A particle in a polyiamond of 18 triangles

·· ▲A ·· ▲B ·· ··
▲C ▼D ▲E ▼F ▲G ··
▼H ▲I ▼J ▲K ▼L ··
▲M ▼N ▲O ▼P ▲Q ▼R

These equilateral triangles of side 1 are joined along their common edges. Bound the lowest eigenvalue λ₁ of the continuum −∇² with hard walls. Then enclose the next levels.

Bounds are rounded outwards (lower ones down, upper ones up), and the tabulated levels μ are rounded down. Gaps and ratios come from the printed bounds.

The area is 9√3/2, so Faber–Krahn gives λ₁ ≥ 2.331. Along the three lattice directions, chord lengths ℓ are at most (4, 4, 3) in E and J; (4, 3, 3) in I, K, N and P; (3, 3, 3) in O. Each chord costs at least π²/ℓ², |∇ψ|² is 2/3 of the three squared derivatives' sum, and no triangle, listed or not, has a smaller Σ1/ℓ² than the first, so λ₁ ≥ (2π²/3)(1/16 + 1/16 + 1/9) ≥ 1.553.

Crouzeix–Raviart functions are linear on each triangle and match only at edge midpoints. Their lowest level μ obeys μu = 16u − 4s, where s sums u over the other edges of an edge's two triangles. By Collatz–Wielandt, the largest s/u for any positive u on the 20 inner edges bounds μ from below:

edge | u | s | s/u ≤
AD | 30 | 36 + 65 = 101 | 3.367
BF | 30 | 65 + 36 = 101 | 3.367
CD | 36 | 30 + 26 + 65 = 121 | 3.362
CH | 26 | 36 + 51 = 87 | 3.347
DE | 65 | 30 + 36 + 65 + 89 = 220 | 3.385
EF | 65 | 30 + 65 + 89 + 36 = 220 | 3.385
EJ | 89 | 65 + 65 + 85 + 86 = 301 | 3.383
FG | 36 | 30 + 65 + 26 = 121 | 3.362
GL | 26 | 36 + 52 = 88 | 3.385
HI | 51 | 26 + 85 + 61 = 172 | 3.373
IJ | 85 | 89 + 51 + 61 + 86 = 287 | 3.377
IN | 61 | 51 + 85 + 30 + 39 = 205 | 3.361
JK | 86 | 89 + 85 + 52 + 63 = 289 | 3.361
KL | 52 | 26 + 86 + 63 = 175 | 3.366
KP | 63 | 86 + 52 + 41 + 34 = 213 | 3.381
MN | 30 | 61 + 39 = 100 | 3.334
NO | 39 | 61 + 30 + 41 = 132 | 3.385
OP | 41 | 63 + 39 + 34 = 136 | 3.318
PQ | 34 | 63 + 41 + 11 = 115 | 3.383
QR | 11 | 34 | 3.091

So μ ≥ 16 − 4×44/13 = 32/13, from DE, EF, GL and NO. Liu's bound 1/λ₁ ≤ 1/μ + (0.1893h)² allows for what such functions miss on triangles of side h. With h = 1 it gives λ₁ ≥ 2.262. From above, take a continuous piecewise linear ψ with these values on the lattice with h = 1/2, where dots lie on the wall:

         ·       ·
       ·   ·   ·   ·
     ·   4   ·   4   ·
   ·   8  12  12   8   ·
 ·   7  16  19  16   7   ·
   ·  11  19  19  11   ·
     ·  12  16  12   ·   ·   ·
   ·   4   8   8   4   1   ·
 ·   ·   ·   ·   ·   ·   ·

With Σψ² = 3088 and Σψψ′ = 7539 over neighbouring pairs, λ₁ ≤ 32(9264 − 7539)/(9264 + 7539) ≤ 3.286. On finer meshes, the same two methods give:

h | edges | μ | lower | upper | gap/upper | time
1/2 | 94 | 2.7928 | 2.724 | 3.282 | 17% | 10 ms
1/4 | 404 | 2.904 | 2.885 | 3.078 | 6.3% | 20 ms
1/8 | 1672 | 2.948 | 2.943 | 3.014 | 2.4% | 70 ms
1/16 | 6800 | 2.9659 | 2.964 | 2.992 | 0.94% | 0.8 s (also bounding λ₂ to λ₉)

The finest mesh also proves λ₂ ≥ ρ = 6.78. For a normalized trial state u of energy Λ < ρ and a field σ with div σ = −Λu, let η² = ∫|σ − ∇u|². Lehmann–Goerisch gives 1/λ₁ ≤ 1/Λ + ρη²/(Λ²(ρ − Λ)).

degree | triangles | η² | lower | upper Λ | gap/upper | time
2 | 72 | 0.048 | 2.928 | 3.0121 | 2.8% | 20 ms
4 | 72 | 0.012 | 2.964 | 2.986 | 0.74% | 30 ms
2 | 140, graded | 0.0074 | 2.971 | 2.985 | 0.47% | 30 ms
4 | 208, graded | 5.7×10⁻⁵ | 2.97804 | 2.978151 | 0.0037% | 50 ms

With λ₆ ≥ 15.3 and five trial states of degree 4, the matrix form of the same bound gives:

level | Liu, h = 1/16 | lower | upper | upper over λ₁'s
2 | 6.783 | 6.82169 | 6.82225 | 2.29
3 | 7.753 | 7.77745 | 7.77768 | 2.61
4 | 11.73 | 11.8050 | 11.8073 | 3.96
5 | 12.82 | 12.8986 | 12.9015 | 4.33